A dilute three-dimensional Bose gas with a hard core and three repulsive steps

Spinless bosons fill space, with ħ = mass = 1 and a pair potential v(r) that is infinite for r < 0.4, 36 up to r = 0.7, 4 up to r = 0.8, 1 up to r = 1 and 0 beyond. We bound the ground-state energy per particle, e, in the thermodynamic limit, at the densities n = 0.0005, n = 2×10⁻⁸, n = 2×10⁻¹⁰ and n = 5×10⁻¹⁹.

Bounds on e are rounded outwards (lower ones down, upper ones up), and the gaps between them come from the printed numbers. Each k² is rounded down.

Solve ∇²f = vf outwards, with sinh(κr)/r and cosh(κr)/r, κ = √v: κ = 6 gives f′/f = 4.909 at r = 0.7, κ = 2 gives f′/f = 2.892 at r = 0.8 and κ = 1 gives f′/f = 1.387 at r = 1. Matching 1 − a/r gives the scattering length a = 1.387/2.387 = 0.5811. Energies marked * are in units of the dilute limit, 2πna.

Dyson's lemma. If −∇²f + vf = k²f has f > 0 and f′ ≥ 0 up to R, then integrating along rays in the other particles' Voronoi cells gives H ≥ k²X/2, where X counts the particles with a neighbour within R. The others form a packing, so their share is at most √2/(nR³) (Hales), and e ≥ k²(1 − share)/2.

From above, take such an f with f′(b) just above 0, scaled to 1 from b on. Its product over pairs has e = (n/2)∫g(v − ½∇²ln f) (Jackson–Feenberg). The bracket is nonnegative, and as f ≤ 1 the pair distribution obeys g ≤ f²/(1 − h)², with h = n∫(1 − f²). So e ≤ e₂/(1 − h)², where e₂ = (n/2)∫(f′² + vf²).

Quantity | n = 0.0005 | n = 2×10⁻⁸ | n = 2×10⁻¹⁰ | n = 5×10⁻¹⁹
na³ | 0.0000981 | 3.92×10⁻⁹ | 3.92×10⁻¹¹ | 9.81×10⁻²⁰
R | 17 | 530 | 2600 | 1.9×10⁶
k² | 0.000377 | 1.17×10⁻⁸ | 9.92×10⁻¹¹ | 2.54×10⁻¹⁹
packed share | 0.5757 | 0.475 | 0.4023 | 0.4124
e* ≥ | 0.0438 | 0.0420 | 0.0405 | 0.0408
b | 6 | 200 | 800 | 600000
h | 0.027631 | 0.00117 | 0.000187 | 2.63×10⁻⁷
e₂* | 1.129024 | 1.0035 | 1.0009 | 1.0000
e* ≤ | 1.1942 | 1.0059 | 1.0013 | 1.0001

Cells (Lieb–Yngvason). In Neumann cells of side ℓ, keep a share η of the kinetic energy, with gap Δ = ηπ²/(2ℓ²), and turn the rest into UX, with U = (1 − η)k²/2. In the constant state |0⟩ of p particles, let q be the chance that a pair is within R, and q₀ ≤ 1 its value without walls. Then ⟨X⟩ ≥ x = p(q/q₀)(1 − (1 − q₀)^(p−1)), and counting pairs gives ⟨X²⟩/⟨X⟩ ≤ w = min(p, p(p − 1)q[2 + (p − 2)(4q₀ + (p − 3)q)]/x). Since X ≥ X|0⟩⟨0|X/⟨X⟩, the cell's energy Eₚ is at least the smaller root of E² − (Δ + Uw)E + ΔUx, and E₁ = 0. If Eₚ ≥ μp − c up to a p at which Eₚ ≥ μp, superadditivity extends that to all p, and e ≥ μ − c/(nℓ³). The tables show a few p, and their x, w and Eₚ* use unrounded inputs.

n = 0.0005: ℓ = 16, R = 6.6, k² = 0.00716 and η = 0.46 give Δ* = 4.86, U* = 1.06 and q = 0.1759. Take μ* = 0.2629.
p | 2 | 4 | 6
x | 0.3517 | 1.551 | 2.959
w | 2.000 | 4.000 | 6.000
Eₚ* | 0.2698 | 0.9835 | 1.581
Eₚ* − μ*p | −0.256 | −0.0681 | 0.0036
The worst of all p ≤ 6 is p = 1, so e* ≥ 0.2629 − 0.2629/2.048, which certifies 0.134.

n = 2×10⁻⁸: ℓ = 630, R = 130, k² = 7.99×10⁻⁷ and η = 0.22 give Δ* = 37.5, U* = 4.27 and q = 0.02885. Take μ* = 0.7148.
p | 2 | 5 | 10 | 14
x | 0.05769 | 0.5458 | 2.245 | 4.234
w | 2.000 | 2.764 | 5.543 | 9.393
Eₚ* | 0.2014 | 1.840 | 6.580 | 10.02
Eₚ* − μ*p | −1.2282 | −1.734 | −0.568 | 0.0128
The worst of all p ≤ 14 is p = 5, so e* ≥ 0.7148 − 1.734/5.00094, which certifies 0.368.

n = 2×10⁻¹⁰: ℓ = 3600, R = 550, k² = 1.04×10⁻⁸ and η = 0.16 give Δ* = 83.4, U* = 5.98 and q = 0.01250. Take μ* = 0.9982.
p | 2 | 4 | 9 | 18 | 27
x | 0.02500 | 0.1478 | 0.8544 | 3.401 | 7.317
w | 2.000 | 2.177 | 3.101 | 6.700 | 13.19
Eₚ* | 0.1310 | 0.7707 | 4.368 | 15.75 | 26.98
Eₚ* − μ*p | −1.8654 | −3.2221 | −4.6158 | −2.2176 | 0.0286
The worst of all p ≤ 27 is p = 9, so e* ≥ 0.9982 − 4.6158/9.3312, which certifies 0.503.

n = 5×10⁻¹⁹: ℓ = 6×10⁶, R = 240000, k² = 1.26×10⁻¹⁶ and η = 0.032 give Δ* = 2400, U* = 33.4 and q = 0.0002562. Take μ* = 1.742.
p | 2 | 54 | 108 | 276 | 444
x | 0.0005124 | 0.7281 | 2.919 | 18.75 | 47.52
w | 2.000 | 2.754 | 5.036 | 22.25 | 55.58
Eₚ* | 0.01665 | 23.65 | 94.60 | 588.2 | 1280
Eₚ* − μ*p | −3.46735 | −70.418 | −93.536 | 107.408 | 506.552
The worst of all p ≤ 444 is p = 108, so e* ≥ 1.742 − 93.536/108, which certifies 0.875.

Result | n = 0.0005 | n = 2×10⁻⁸ | n = 2×10⁻¹⁰ | n = 5×10⁻¹⁹
e* ≥, cells reoptimized for Temple's Ux(Δ − Uw)/(Δ − Ux) | 0.101 | 0.329 | 0.488 | 0.875
best gap/upper bound | 89% | 63% | 50% | 13%